A ±J spin glass on the square lattice, repeating every 20 sites

The infinite square lattice consists of the integer points (x, y), with metric R² = x² + y². Spins σ = ±1 have H = −Σ J σσ′, with bonds on the pairs at R² = 1. The couplings have periods (5,0) and (0,4). Counting x from 0 along each row, the rows y = 0 to 3 of a cell are abcde, fghij, klmno, pqrst. Two letters name a bond, which may cross into the next cell. Unless listed, J = 1.

Sample 1: J = −1 on bc, bg, fj, fk, ns.
Sample 2: J = −1 on fk, gh, gl, jo.
Sample 3: J = −1 on cd, fk, mn.
Sample 4: J = −1 on bc, bg, de, di, et, hm, in, lq, mn, mr, no, ns, pq.

Bound each sample's ground-state energy per cell, E₀, over all configurations of the infinite lattice.

Per cell, E = −S + 2W, where S is the sum of the strengths |J|, and W is that sum over the broken (positive) terms. A loop with a negative product of J is frustrated: it must break a bond. If such loops are weighted so that those through each term add to at most its strength, their total weight is at most W. Those tried here repeat no letter, and loops must close in the infinite lattice.

Sample 1 has S = 40. Its shortest candidates have 4 terms (abgf, aejf, bcrq, fglk, mnsr, nots), and the best weights give W ≥ 4. Breaking af, bc, fg, ns in every cell would pay for these, but gives bghcrq no break. Allowing up to 6, 8 terms (24, 98 candidates) gives 13/3, 5.
The certificate puts weight 1 on aejf, fglk, nots, abghcrqp, bcdsrmlq. So E₀ ≥ −40 + 2·5 = −30.
Setting σ = +1 on the whole cell breaks bc, bg, fj, fk, ns, so W = 5 and E₀ = −30. The shortest loops proved 80% of W. A ground state can break terms with spare strength only at zero density, and here these are de, di, et, hi, hm, ij, in, jo, ko, kp, mn, pt.

Sample 2 has S = 40. Its shortest candidates have 4 terms (bchg, ijon), and the best weights give W ≥ 2. Breaking bc, ij in every cell would pay for these, but gives bghcrq no break. Allowing up to 6, 8 terms (10, 54 candidates) gives 8/3, 3.
The certificate puts weight 1 on bchg, dejotsni, fjihmnok. So E₀ ≥ −40 + 2·3 = −34.
Setting σ = +1 only on a, b, c, d, e, f, g, j, and reversing all spins with each step of (0,4), breaks ch, di, ij, so W = 3 and E₀ = −34. The shortest loops proved 67% of W. Strength is spare on ab, ae, af, ap, bq, cd, cr, ds, et, fg, gl, kl, kp, lm, lq, mr, pq, pt, qr, rs.

Sample 3 has S = 40. Its shortest candidates have 4 terms (cdih, cdsr, fglk, fjok, hinm, mnsr), and the best weights give W ≥ 3.
The certificate puts weight 1 on cdsr, fjok, hinm. So E₀ ≥ −40 + 2·3 = −34.
Setting σ = +1 on the whole cell breaks cd, fk, mn, so W = 3 and E₀ = −34.

Sample 4 has S = 40. Its shortest candidates have 4 terms (abgf, abqp, aetp, bcrq, cdih, ghml, hinm, mnsr), and the best weights give W ≥ 6.
The certificate puts weight 1 on abgf, aetp, bcrq, cdih, ghml, mnsr. So E₀ ≥ −40 + 2·6 = −28.
Setting σ = +1 only on d, n, q, r, and reversing all spins with each step of (0,4), breaks ap, bc, bg, cd, hm, rs, so W = 6 and E₀ = −28. Strength is spare on de, ds, ej, fj, fk, ij, in, jo, kl, ko, kp, lq, no, ot, pq, st.

All this took 0.3 s, with the cell's loops already listed.